Which importance score picks the best cubic operators

Example 1: 1,2-dioxetane, in the valence orbitals of 6-31G

1,2-dioxetane (C₂H₄O₂, SMILES C1COO1, with its heavy atoms numbered from the left). Its nuclei are fixed at these points, in Å:
C1 0.759 0 −0.669
C2 −0.759 0 −0.669
O3 −0.715 0 0.766
O4 0.715 0 0.766
H5 1.246 0.897 −1.056
H6 1.246 −0.897 −1.056
H7 −1.246 0.897 −1.056
H8 −1.246 −0.897 −1.056
We keep 24 electrons in 20 localized RHF/6-31G valence orbitals, freeze 8 core electrons and leave out everything beyond the span of the intrinsic atomic orbitals (built on a minimal ANO-RCC basis). Filled in Hartree–Fock: 1 = σ(C1–C2), 2 = σ(C1–O4), 3 = σ(C1–H5), 4 = σ(C1–H6), 5 = σ(C2–O3), 6 = σ(C2–H7), 7 = σ(C2–H8), 8 = sp(O3), 9 = p(O3), 10 = σ(O3–O4), 11 = sp(O4), 12 = p(O4). Empty: 13 = σ*(C1–C2), 14 = σ*(C1–O4), 15 = σ*(C1–H5), 16 = σ*(C1–H6), 17 = σ*(C2–O3), 18 = σ*(C2–H7), 19 = σ*(C2–H8), 20 = σ*(O3–O4).

H is the Hamiltonian in these orbitals, defined by its integrals rounded to doubles, and E₀ is its lowest singlet energy, in this finite basis and not the continuum. Energies are in millihartree, measured from the Hartree–Fock energy, rounded to −227.52190 hartree. Hartree–Fock means the solution that our iterations reach, which need not be the lowest. Bounds are proved, rounding errors included, and other numbers are only computed. The bounds are rounded outwards, and the windows between them come from the printed numbers. A solve can stop short of its optimum, usually by under 0.1 millihartree, so two solves of the same program can differ slightly.

A lower bound L comes from a semidefinite program that writes H − L as a sum of squares, plus terms that vanish at this electron number and spin. The P, Q and G conditions supply the squares O†O in which O is a sum of terms a_p a_q (P), of terms a†_p a†_q (Q), or of terms a†_p a_q and a constant (G). The T2′ condition supplies (C + u)†(C + u) + (C + v)(C + v)†, whose three-body parts cancel. Here C is a sum of cubic terms a†_p a_q a_r, and u and v are sums of single annihilators. We use the doublet part of T2′, in which C has spin ½ and is a sum of terms E_pq a_r, where E_pq = a†_p↑ a_q↑ + a†_p↓ a_q↓. The dual program minimizes the energy over one- and two-electron density matrices that give the vanishing terms a zero mean and no allowed square a negative one. No real state need have these relaxed density matrices. A square's mean is a quadratic form in its coefficients, so each condition says that this form's matrix has no negative eigenvalue. To write it, we normal-order the terms with respect to Hartree–Fock, and count distinct products of spin-orbital operators as orthonormal.

An upper bound comes from a trial state, for which we try two or more choices of orbitals and starting point, suggested by a rough solve with T2′, and keep the most promising. Apart from the bound, we compute the state's second-order perturbation correction, from a random sample of its terms if there are too many to sum.

A selected-CI trial state of about 500,000 determinants in localized orbitals gives E₀ ≤ −232.7, and second-order perturbation theory would lower its energy by 0.53. P, Q and G give E₀ ≥ −307.1, so the window between the bounds is 74.4 wide.

The whole T2′ matrix has rows for 20³ = 8000 index triples pqr. It gives E₀ ≥ −235.7, a window of 3.0. We now start from no triples, and add them in batches. In each round every score below proposes the remaining triples that it ranks highest, we solve with each proposal, and we keep the one that gains most. The batches' sizes are drawn at random, first as 2% to 4% of all triples and then as 45% to 90% of those that we have, and rounded to one figure. We stop once we have 97% of the whole matrix's gain, or when the next batch, before rounding, would take us past 70% of its triples. The triples pqr and prq go together, with the larger of their scores. We work out the scores with energies in hartree, and add 10⁻⁷ d_p d_q d_r to break ties. Here d_p is how far the trial state's occupation of p lies from Hartree–Fock's, and Γ_ps,qr = Σ_στ ⟨a†_pσ a†_sτ a_rτ a_qσ⟩ is the two-electron density matrix.
- occupied indices: how many of p, q and r are occupied in Hartree–Fock.
- integrals: the sum of (pq|sr)² over s ≠ r.
- amplitudes: the sum over s of the squared first-order amplitude (pq|sr)/(|f_p − f_q| + |f_s − f_r|), with f the diagonal of the spin-averaged Fock matrix, when q and r are occupied and p and s empty or the reverse.
- relaxed Γ: the sum of Γ_ps,qr² over s in the present relaxed density matrices, for p and s different from q and r.
- trial Γ: the sum of Γ_ps,qr² over s in the trial state, for p and s different from q and r.
- weighted eigenvectors: the triple's diagonal element in the whole T2′ matrix at the present relaxed density matrices, times its squared coefficient in the ten lowest eigenvectors, each weighted by the size of its eigenvalue, and averaged over pqr and prq.
- random: a random number.

In order of the orbitals, d = 0.029, 0.031, 0.023, 0.023, 0.031, 0.023, 0.023, 0.009, 0.004, 0.063, 0.009, 0.004, 0.029, 0.037, 0.024, 0.024, 0.037, 0.024, 0.024, 0.076.

Before trying a change, we find the lowest and the fifth-lowest eigenvalue of the enlarged T2′ matrix at the present relaxed density matrices, in thousandths. A negative eigenvalue is a violation, and any above −0.05 is shown as 0. For each proposal we also give its two highest triples, and its commonest patterns. A pattern such as e†ff says that p is an empty valence orbital and q and r are filled.

Round 1, with a batch of at most 200 triples.
score | highest triples | patterns | lowest eigenvalue | fifth
occupied indices | (10,10,10) (2,10,10) | f†ff 100% | −0.3 | 0
integrals | (10,20,20) (20,20,10) | f†fe 29%, f†ff 27%, e†fe 18% | −11.4 | −4.4
amplitudes | (10,20,20) (20,10,10) | e†ff 51%, f†ee 49% | −8.4 | −3.2
relaxed Γ | (10,20,20) (20,10,10) | f†ee 51%, e†ff 49% | −11.3 | −4.8
trial Γ | (10,20,20) (20,10,10) | e†ff 55%, f†ee 45% | −9.0 | −2.4
weighted eigenvectors | (20,10,10) (13,1,1) | e†ff 52%, f†ee 40% | −13.9 | −6.5
random | (5,14,2) (9,19,11) | f†fe 31%, f†ff 19%, e†fe 17% | −0.2 | 0
Gains (here and below, from the unrounded bounds), largest first: weighted eigenvectors 8.4, relaxed Γ 5.5, amplitudes 4.6, integrals 4.5, trial Γ 3.6, occupied indices 0.01, random 0.01.
The best proposal makes 199 triples and gives E₀ ≥ −298.7, a window of 66.0.

Round 2, with a batch of at most 200 triples.
score | highest triples | patterns | lowest eigenvalue | fifth
occupied indices | (10,10,10) (2,10,10) | f†ff 100% | −5.5 | −1.9
integrals | (8,20,8) (11,20,11) | f†fe 30%, f†ff 27%, e†fe 24% | −8.7 | −4.9
amplitudes | (4,16,13) (7,19,13) | f†ee 53%, e†ff 47% | −7.6 | −6.1
relaxed Γ | (17,9,5) (14,12,2) | f†ee 60%, e†ff 40% | −9.6 | −5.8
trial Γ | (1,20,13) (2,15,14) | f†ee 47%, e†ff 46% | −7.6 | −5.3
weighted eigenvectors | (20,12,9) (7,19,13) | e†ff 51%, f†ee 33%, e†ee 10% | −10.7 | −8.3
random | (12,6,3) (12,9,5) | f†fe 31%, e†fe 23%, f†ff 21% | −3.2 | −1.8
Gains, largest first: weighted eigenvectors 15.4, amplitudes 15.0, relaxed Γ 13.9, trial Γ 13.0, integrals 11.4, random 1.3, occupied indices 1.2.
The best proposal makes 398 triples and gives E₀ ≥ −283.2, a window of 50.5.

Round 3, with a batch of at most 200 triples.
score | highest triples | patterns | lowest eigenvalue | fifth
occupied indices | (10,10,10) (2,10,10) | f†ff 100% | −2.7 | −1.2
integrals | (8,20,8) (11,20,11) | f†fe 34%, f†ff 29%, e†fe 21% | −6.5 | −4.5
amplitudes | (1,15,13) (7,19,18) | f†ee 51%, e†ff 49% | −3.9 | −3.0
relaxed Γ | (12,20,20) (9,20,20) | f†ee 56%, e†ff 44% | −4.8 | −3.5
trial Γ | (1,15,13) (4,16,15) | e†ff 48%, f†ee 44% | −4.2 | −3.1
weighted eigenvectors | (13,20,13) (20,20,13) | e†ff 38%, e†ee 24%, f†ee 22% | −9.5 | −6.1
random | (16,14,5) (2,12,4) | f†fe 33%, f†ff 28%, e†fe 19% | −2.5 | −1.4
Gains, largest first: integrals 13.0, weighted eigenvectors 12.9, amplitudes 10.0, trial Γ 9.4, relaxed Γ 8.7, random 1.9, occupied indices 1.3.
The best proposal makes 598 triples and gives E₀ ≥ −270.3, a window of 37.6.

Round 4, with a batch of at most 400 triples.
score | highest triples | patterns | lowest eigenvalue | fifth
occupied indices | (10,10,10) (2,10,10) | f†ff 100% | −4.0 | −2.0
integrals | (1,6,1) (1,7,1) | f†ff 36%, f†fe 29%, e†fe 26% | −6.6 | −5.2
amplitudes | (1,15,13) (7,19,18) | f†ee 54%, e†ff 46% | −4.2 | −3.3
relaxed Γ | (9,20,20) (12,20,20) | f†ee 50%, e†ff 46% | −5.1 | −4.4
trial Γ | (1,15,13) (4,16,15) | f†ee 43%, e†ff 34%, e†fe 14% | −4.7 | −3.5
weighted eigenvectors | (13,20,13) (7,19,18) | e†ff 48%, f†ee 26%, e†ee 12% | −11.8 | −9.9
random | (3,20,4) (13,5,4) | f†fe 31%, f†ff 25%, e†fe 20% | −5.6 | −2.3
Gains, largest first: trial Γ 14.4, amplitudes 13.6, relaxed Γ 12.6, weighted eigenvectors 11.4, integrals 10.2, occupied indices 3.0, random 2.7.
The best proposal makes 997 triples and gives E₀ ≥ −255.9, a window of 23.2.

Round 5, with a batch of at most 700 triples.
score | highest triples | patterns | lowest eigenvalue | fifth
occupied indices | (10,10,10) (2,10,10) | f†ff 100% | −7.9 | −4.7
integrals | (1,6,1) (1,7,1) | f†ff 36%, f†fe 27%, e†fe 25% | −9.9 | −8.5
amplitudes | (18,5,5) (19,5,5) | e†ff 62%, f†ee 38% | −4.5 | −2.5
relaxed Γ | (14,7,6) (17,4,3) | e†ff 57%, f†ee 43% | −4.6 | −2.8
trial Γ | (3,15,2) (7,19,5) | e†ff 49%, f†ee 29%, f†fe 12% | −3.3 | −2.4
weighted eigenvectors | (20,20,13) (13,20,13) | e†ff 32%, e†fe 19%, e†ee 16% | −13.1 | −9.9
random | (8,12,5) (15,19,1) | f†fe 36%, e†fe 21%, f†ff 19% | −4.5 | −2.6
Gains, largest first: integrals 9.4, weighted eigenvectors 8.1, trial Γ 7.1, amplitudes 6.0, relaxed Γ 5.9, random 3.8, occupied indices 3.5.
The best proposal makes 1697 triples and gives E₀ ≥ −246.4, a window of 13.7.

Round 6, with a batch of at most 1000 triples.
score | highest triples | patterns | lowest eigenvalue | fifth
occupied indices | (1,10,10) (6,10,10) | f†ff 100% | −1.3 | −0.9
integrals | (17,20,8) (2,20,11) | f†fe 40%, e†fe 28%, f†ff 20% | −3.2 | −2.5
amplitudes | (18,5,5) (19,5,5) | e†ff 62%, f†ee 38% | −2.2 | −1.5
relaxed Γ | (6,19,16) (7,18,15) | e†ff 56%, f†ee 40% | −2.1 | −1.6
trial Γ | (16,12,11) (18,9,8) | e†ff 49%, f†ee 32%, f†fe 10% | −2.0 | −1.5
weighted eigenvectors | (20,16,10) (20,15,10) | e†ff 28%, e†fe 21%, f†fe 15% | −3.8 | −3.4
random | (18,13,3) (3,19,8) | f†fe 33%, f†ff 25%, e†fe 19% | −1.4 | −1.0
Gains, largest first: weighted eigenvectors 6.6, trial Γ 5.7, relaxed Γ 5.4, amplitudes 5.3, integrals 5.1, random 2.2, occupied indices 1.6.
The best proposal makes 2696 triples and gives E₀ ≥ −239.8, a window of 7.1.

Round 7, with a batch of at most 2000 triples.
score | highest triples | patterns | lowest eigenvalue | fifth
occupied indices | (1,10,10) (10,1,1) | f†ff 65%, f†fe 29% | −1.1 | −1.0
integrals | (2,20,11) (5,20,8) | f†fe 38%, e†fe 27%, f†ff 19% | −1.8 | −1.2
amplitudes | (12,16,15) (9,19,18) | e†ff 27%, f†fe 20%, e†fe 18% | −1.5 | −1.2
relaxed Γ | (20,9,1) (20,12,1) | f†fe 30%, e†ff 27%, f†ee 17% | −1.6 | −1.3
trial Γ | (19,11,9) (16,12,8) | f†fe 31%, e†ff 26%, e†fe 19% | −1.7 | −1.2
weighted eigenvectors | (14,17,17) (17,14,14) | f†fe 33%, f†ff 18%, e†fe 16% | −2.1 | −1.6
random | (10,20,4) (6,13,12) | f†fe 36%, f†ff 25%, e†fe 18% | −1.2 | −0.9
Gains, largest first: trial Γ 3.4, relaxed Γ 3.3, weighted eigenvectors 3.2, amplitudes 3.0, integrals 2.7, random 2.1, occupied indices 1.7.
The best proposal makes 4696 triples and gives E₀ ≥ −236.5, a window of 3.8.

So 59% of the triples gain 70.6 of the possible 71.4, or 99%.

Example 2: the molecule C₄H₄O (SMILES C=C=C=CO), in the valence orbitals of 6-31G

The definitions and methods carry over from above, with every symbol now referring to this example.

The molecule C₄H₄O (SMILES C=C=C=CO, with its heavy atoms numbered from the left). Its nuclei are fixed at these points, in Å:
C1 −0.186 −2.541 0
C2 0.041 −1.254 0
C3 0.294 −0.022 0
C4 0.51 1.275 0
O −0.446 2.239 0
H6 −1.189 −2.935 0
H7 0.622 −3.254 0
H8 1.505 1.699 0
H9 −1.323 1.834 0
We keep 26 electrons in 24 localized RHF/6-31G valence orbitals, freeze 10 core electrons and leave out everything beyond the span of the intrinsic atomic orbitals (built on a minimal ANO-RCC basis). Filled in Hartree–Fock: 1 = σ(C1–C2), 2 = πz(C1–C2), 3 = σ(C1–H6), 4 = σ(C1–H7), 5 = σ(C2–C3), 6 = π(C2–C3), 7 = σ(C3–C4), 8 = πz(C3–C4), 9 = σ(C4–O), 10 = σ(C4–H8), 11 = sp(O), 12 = pz(O), 13 = σ(O–H9). Empty: 14 = σ*(C1–C2), 15 = πz*(C1–C2), 16 = σ*(C1–H6), 17 = σ*(C1–H7), 18 = σ*(C2–C3), 19 = π*(C2–C3), 20 = σ*(C3–C4), 21 = πz*(C3–C4), 22 = σ*(C4–O), 23 = σ*(C4–H8), 24 = σ*(O–H9).

Energies are in millihartree, measured from the Hartree–Fock energy, rounded to −228.45719 hartree.

A selected-CI trial state of about 1 million determinants in localized orbitals gives E₀ ≤ −318.3, and second-order perturbation theory would lower its energy by 1.7. P, Q and G give E₀ ≥ −430.9, so the window between the bounds is 112.6 wide.

The whole T2′ matrix has rows for 24³ = 13824 index triples pqr. It gives E₀ ≥ −324.4, a window of 6.1. We now start from no triples, and add them in batches.
- product: d_p d_q d_r.
- discrepancy: the sum over s of the squared difference between the present relaxed Γ_ps,qr and the trial state's.

In order of the orbitals, d = 0.019, 0.090, 0.022, 0.022, 0.018, 0.070, 0.019, 0.079, 0.024, 0.023, 0.006, 0.013, 0.022, 0.019, 0.086, 0.022, 0.022, 0.018, 0.070, 0.020, 0.096, 0.029, 0.022, 0.024.

Round 1, with a batch of at most 400 triples.
score | highest triples | patterns | lowest eigenvalue | fifth
product | (21,21,21) (21,21,2) | e†fe 29%, f†fe 22%, e†ee 16% | −17.2 | −12.9
occupied indices | (2,2,2) (2,8,2) | f†ff 100% | −2.4 | −1.3
amplitudes | (15,2,2) (2,15,15) | e†ff 51%, f†ee 49% | −11.1 | −8.3
relaxed Γ | (15,2,2) (8,21,21) | e†ff 50%, f†ee 46% | −13.2 | −10.0
trial Γ | (15,2,2) (2,15,15) | e†ff 46%, f†ee 42% | −10.2 | −7.1
discrepancy | (15,8,6) (21,6,2) | f†ff 35%, f†fe 25%, e†ff 22% | −8.7 | −1.7
weighted eigenvectors | (15,2,2) (2,15,15) | e†ff 47%, f†ee 39% | −20.5 | −10.9
Gains (here and below, from the unrounded bounds), largest first: amplitudes 18.0, relaxed Γ 15.5, weighted eigenvectors 12.0, trial Γ 10.7, product 2.1, discrepancy 0.86, occupied indices 0.03.
The best proposal makes 399 triples and gives E₀ ≥ −412.9, a window of 94.6.

Round 2, with a batch of at most 200 triples.
score | highest triples | patterns | lowest eigenvalue | fifth
product | (21,21,21) (21,21,2) | e†fe 31%, f†fe 28%, e†ee 20% | −19.8 | −11.5
occupied indices | (2,2,2) (2,8,2) | f†ff 100% | −7.4 | −4.2
amplitudes | (2,22,21) (11,22,21) | f†ee 50%, e†ff 50% | −7.2 | −5.2
relaxed Γ | (7,21,15) (1,21,15) | f†ee 49%, e†ff 43% | −10.0 | −7.0
trial Γ | (12,21,15) (15,21,2) | f†ee 36%, e†ff 33%, f†fe 16% | −8.6 | −4.9
discrepancy | (11,15,11) (1,15,1) | f†ff 46%, f†fe 37%, e†ff 13% | −15.7 | −7.0
weighted eigenvectors | (15,15,2) (21,21,8) | e†ff 41%, f†ee 21%, e†ee 14% | −21.1 | −8.8
Gains, largest first: relaxed Γ 12.5, amplitudes 11.3, weighted eigenvectors 10.9, trial Γ 8.6, discrepancy 6.8, product 5.8, occupied indices 3.5.
The best proposal makes 598 triples and gives E₀ ≥ −400.4, a window of 82.1.

Round 3, with a batch of at most 400 triples.
score | highest triples | patterns | lowest eigenvalue | fifth
product | (21,21,21) (21,21,2) | e†fe 32%, f†fe 25%, e†ee 23% | −24.4 | −13.8
occupied indices | (2,2,2) (2,8,2) | f†ff 100% | −10.0 | −5.2
amplitudes | (2,22,21) (11,22,21) | e†ff 55%, f†ee 45% | −6.9 | −5.6
relaxed Γ | (14,8,2) (22,6,6) | e†ff 45%, f†ee 44% | −9.5 | −7.3
trial Γ | (6,23,19) (15,14,2) | f†ee 34%, e†ff 33%, e†fe 17% | −9.7 | −5.9
discrepancy | (11,15,11) (1,15,1) | f†fe 38%, f†ff 36%, e†fe 14% | −15.0 | −10.2
weighted eigenvectors | (15,15,2) (21,21,8) | e†ff 28%, f†ee 20%, e†ee 19% | −21.9 | −15.4
Gains, largest first: weighted eigenvectors 16.8, relaxed Γ 15.2, trial Γ 14.4, amplitudes 13.1, discrepancy 13.1, product 10.0, occupied indices 5.5.
The best proposal makes 998 triples and gives E₀ ≥ −383.6, a window of 65.3.

Round 4, with a batch of at most 500 triples.
score | highest triples | patterns | lowest eigenvalue | fifth
product | (2,21,8) (8,2,2) | e†fe 32%, f†fe 28%, e†ee 15% | −9.6 | −7.0
occupied indices | (8,2,2) (6,2,2) | f†ff 100% | −5.8 | −3.8
amplitudes | (2,22,21) (11,22,21) | e†ff 54%, f†ee 46% | −5.5 | −3.3
relaxed Γ | (24,11,9) (20,11,9) | e†ff 46%, f†ee 42% | −6.8 | −5.0
trial Γ | (15,14,2) (11,22,21) | e†ff 37%, f†ee 31%, f†fe 16% | −6.6 | −4.5
discrepancy | (8,8,6) (8,12,8) | f†ff 35%, f†fe 34%, e†fe 15% | −10.8 | −7.2
weighted eigenvectors | (23,9,9) (8,10,8) | e†ff 29%, e†fe 16%, f†ee 15% | −15.8 | −12.4
Gains, largest first: weighted eigenvectors 20.7, trial Γ 14.9, relaxed Γ 13.3, discrepancy 11.9, amplitudes 11.6, product 7.5, occupied indices 3.9.
The best proposal makes 1497 triples and gives E₀ ≥ −362.9, a window of 44.6.

Round 5, with a batch of at most 800 triples.
score | highest triples | patterns | lowest eigenvalue | fifth
product | (2,21,8) (8,15,2) | e†fe 30%, f†fe 30%, e†ee 14% | −7.3 | −5.4
occupied indices | (6,2,2) (2,8,8) | f†ff 100% | −3.5 | −2.4
amplitudes | (11,22,21) (12,23,21) | e†ff 53%, f†ee 47% | −2.8 | −2.0
relaxed Γ | (11,24,20) (10,24,20) | f†ee 39%, e†ff 39%, f†fe 12% | −6.4 | −4.0
trial Γ | (15,14,2) (11,22,21) | f†ee 27%, e†ff 27%, f†fe 24% | −6.0 | −4.4
discrepancy | (6,12,6) (8,12,8) | f†fe 37%, f†ff 30%, e†ff 19% | −7.2 | −5.7
weighted eigenvectors | (17,17,4) (4,17,4) | f†fe 23%, e†fe 19%, f†ff 18% | −13.8 | −10.4
Gains, largest first: weighted eigenvectors 18.4, trial Γ 12.8, relaxed Γ 11.6, discrepancy 11.2, amplitudes 7.1, product 7.0, occupied indices 2.5.
The best proposal makes 2296 triples and gives E₀ ≥ −344.5, a window of 26.2.

Round 6, with a batch of at most 2000 triples.
score | highest triples | patterns | lowest eigenvalue | fifth
product | (8,15,2) (19,2,2) | e†fe 29%, f†fe 26%, e†ee 14% | −4.2 | −2.9
occupied indices | (2,8,8) (2,6,6) | f†ff 98% | −2.9 | −2.3
amplitudes | (11,22,21) (12,23,21) | e†ff 55%, f†ee 45% | −2.5 | −1.2
relaxed Γ | (11,22,21) (20,21,7) | e†ff 36%, f†ee 32%, f†fe 16% | −3.6 | −3.0
trial Γ | (11,22,21) (14,15,1) | e†ff 29%, f†ee 26%, f†fe 21% | −3.6 | −2.9
discrepancy | (6,12,6) (9,12,9) | f†fe 33%, e†ff 25%, f†ee 17% | −4.8 | −3.9
weighted eigenvectors | (2,9,2) (21,21,9) | f†fe 28%, e†fe 24%, f†ff 18% | −7.3 | −6.0
Gains, largest first: weighted eigenvectors 14.1, discrepancy 11.4, trial Γ 10.2, relaxed Γ 9.7, amplitudes 4.9, occupied indices 4.0, product 3.6.
The best proposal makes 4296 triples and gives E₀ ≥ −330.5, a window of 12.2.

Round 7, with a batch of at most 3000 triples.
score | highest triples | patterns | lowest eigenvalue | fifth
product | (8,6,6) (3,21,21) | e†fe 28%, f†fe 27%, e†ee 13% | −1.4 | −0.6
occupied indices | (8,6,6) (10,2,2) | f†ff 53%, f†fe 35%, e†ff 12% | −1.2 | −0.8
amplitudes | (17,5,4) (12,18,15) | e†ff 33%, f†ee 29%, e†fe 14% | −1.1 | −0.7
relaxed Γ | (12,18,15) (24,21,13) | e†ff 27%, f†ee 23%, f†fe 23% | −2.1 | −1.6
trial Γ | (24,21,13) (15,18,8) | f†fe 26%, e†ff 25%, e†fe 22% | −1.9 | −1.3
discrepancy | (11,15,11) (11,21,11) | f†fe 26%, e†ff 23%, f†ee 20% | −2.2 | −1.7
weighted eigenvectors | (3,8,2) (3,21,21) | f†fe 31%, e†fe 24%, f†ff 15% | −2.8 | −2.2
Gains, largest first: weighted eigenvectors 5.0, discrepancy 4.8, relaxed Γ 4.4, trial Γ 4.4, amplitudes 2.4, occupied indices 2.0, product 1.3.
The best proposal makes 7295 triples and gives E₀ ≥ −325.4, a window of 7.1.

So 53% of the triples gain 105.5 of the possible 106.5, or 99%.